Gap of a valence-bond solid of spin 2

An infinite chain repeats the sites A, B, of spins 2, 2. H = Σhᵢ has 3P(4) on AB and P(2) + 2P(3) + 2P(4) on BA, where P(J) projects two neighbours on total spin J. Bound the bulk gap Δ.

All bounds are rounded outwards (lower ones down, upper ones up). The percentage width comes from the printed bounds, as does the percentage after “at least”, which is rounded down.

The ground state Ω has n = 1, 3 spin-½ singlets on AB, BA, which caps J at 3, 1, and is unique by the AKLT argument. With x = Sᵢ·Sᵢ₊₁:
AB: J = 0, 1, 2, 3, 4 has x = −6, −5, −3, 0, 4, so h = (x + 6)(x + 5)(x + 3)x/840
BA: J = 0, 1, 2, 3, 4 has x = −6, −5, −3, 0, 4, so h = (x + 6)(x + 5)(2x² − 15x + 42)/630

Upper bounds. The single mode ΣuᵢSᵢᶻΩ is orthogonal to Ω. Sᵢᶻ raises a bond's total spin J by at most 1, so the bond costs K|uᵢ − uᵢ₊₁|², with K the product of the top J's probability, the mean squared matrix element and the first penalty. Correlations are ⟨SᵢᶻSⱼᶻ⟩ = (Sᵢ+1)(Sⱼ+1)/3 times −n/(n+2) for each bond between.
bond | J: probability | squared element | K | −n/(n+2)
AB | 0: 1/10, 1: 27/100, 2: 7/20, 3: 7/25 | 3 → 4: 3/7 | 9/25 | −1/3
BA | 0: 2/5, 1: 3/5 | 1 → 2: 7/6 | 7/10 | −3/5
For uᵢ = (−1)ⁱ a cell has energy 106/25 and squared norm 14, so Δ ≤ 53/175. Optimizing a plane wave that alters Ω's matrix-product tensors on 1, 2, 3 sites (10, 62, 202 parameters, 0.2 s) gives Δ ≤ 0.299, 0.253, 0.251 at a phase per cell of 0. On 2 sites, waves with Sᶻ = 0, 1, 2 give 0.253, 0.253, 0.689.

On three sites the penalized spins of the two bonds overlap by 6j symbols. The lowest sectors of h₁ + h₂ with several states in which both bonds can be penalized:
sites | total spin | bond spins | overlaps | least nonzero level
ABA | 2 | 4 × 2,3,4 | [[6√5/35,3√7/70,1/70]] | (E − 2)(1225E³ − 7350E² + 12839E − 6174) = 0, E = 0.7941
ABA | 3 | 4 × 2,3,4 | [[3√10/14,√21/14,1/14]] | (E − 2)(98E³ − 588E² + 877E − 252) = 0, E = 0.3764
ABA | 4 | 4 × 2,3,4 | [[√110/14,√77/14,3/14]] | (E − 2)(98E² − 588E + 655) = 0, E = (42 − √454)/14
ABA | 5 | 4 × 3,4 | [[√3/2,1/2]] | 2
BAB has the same least levels as ABA.
Over all sectors, listed or not, the nonzero levels are at least 0.3763 on ABA and BAB. As H² ≥ Σ(hᵢ + hᵢ₊₁)² − Σhᵢ², and h² is at most its largest weight times h, H² ≥ γH holds with γ, set by AB, equal to 0.3763 + 0.3763 − 3, which is not positive.

A short certificate, checked exactly:
on ABAB, 0.496{h₁,h₂} + {h₁,h₃} + 0.496{h₂,h₃} + 2.139P₁(4) + 0.53P₂(2) + 2.4P₂(3) + 3.9P₂(4) + 2.139P₃(4) ≥ 0
on BABA, 0.504{h₁,h₂} + {h₁,h₃} + 0.504{h₂,h₃} + 0.2P₁(2) + 0.8P₁(3) + 4.53P₂(4) + 0.206P₃(2) + 0.672P₃(3) − 0.028P₃(4) ≥ 0
More distant products are ≥ 0, so adding the translates gives H² ≥ 0.064H, and Δ ≥ 0.064.

Lower bounds. Let εₘ be the least nonzero level of m consecutive terms with open ends. Terms more than 1 apart commute, so their products are ≥ 0, and ‖h‖ ≤ 3. Squaring the block and adding its translates, as Knabe did, then gives Δ ≥ (mεₘ − 3)/(m − 1), which no length below makes positive. More flexibly, a semidefinite program makes Σᵢⱼhᵢhⱼ/(m − |i − j|) − γΣhᵢ/m + Y⊗1 − 1⊗Y ≥ 0 on the block, where Y acts on the excited states of m − 1 terms, within each total spin. Over all translates Y cancels and only distant products are missing, so H² ≥ γH and Δ ≥ γ.
m | largest matrix | εₘ ≥ | its total spin and sites | unknowns in Y | γ | seconds
2 | 5 | 0.3763 | 3, ABA | 4 | fails (≈ −0.88) | 0.05
3 | 17 | 0.3235 | 3, ABAB | 68 | 0.105 | 0.2
4 | 70 | 0.3086 | 3, ABABA | 1103 | 0.239 | 2
5 | 295 | 0.2856 | 4, ABABAB | – | not run | 0.4

What mattered at m = 4. Each version of that inequality is limited by a worst block state (uncertified), whose products at distance 0, 1, … add up to about the best γ, in units of its energy. With Y = 0 it has 15, 35, 35, 15% of its energy on successive terms (averaged over degenerate states), whereas Y forces equal shares, on average over where the block starts.
version | % of its energy in the leading parts of h | products by distance | γ
Y = 0 | BA(2): 69, AB(4): 27, BA(3): 4, the rest: <1 | 1.581, −1.794, 0.192, 0.003 | none
no products beyond distance 1 | BA(2): 64, AB(4): 29, BA(3): 7, the rest: <1 | 1.646, −1.821 | none
full | BA(2): 73, AB(4): 24, BA(3): 3, the rest: <1 | 1.510, −1.464, 0.190, 0.004 | 0.239

So 0.239 ≤ Δ ≤ 0.251, a width of 4.8% of the upper bound. The bound from the best explicit u above is too high by at least 20%.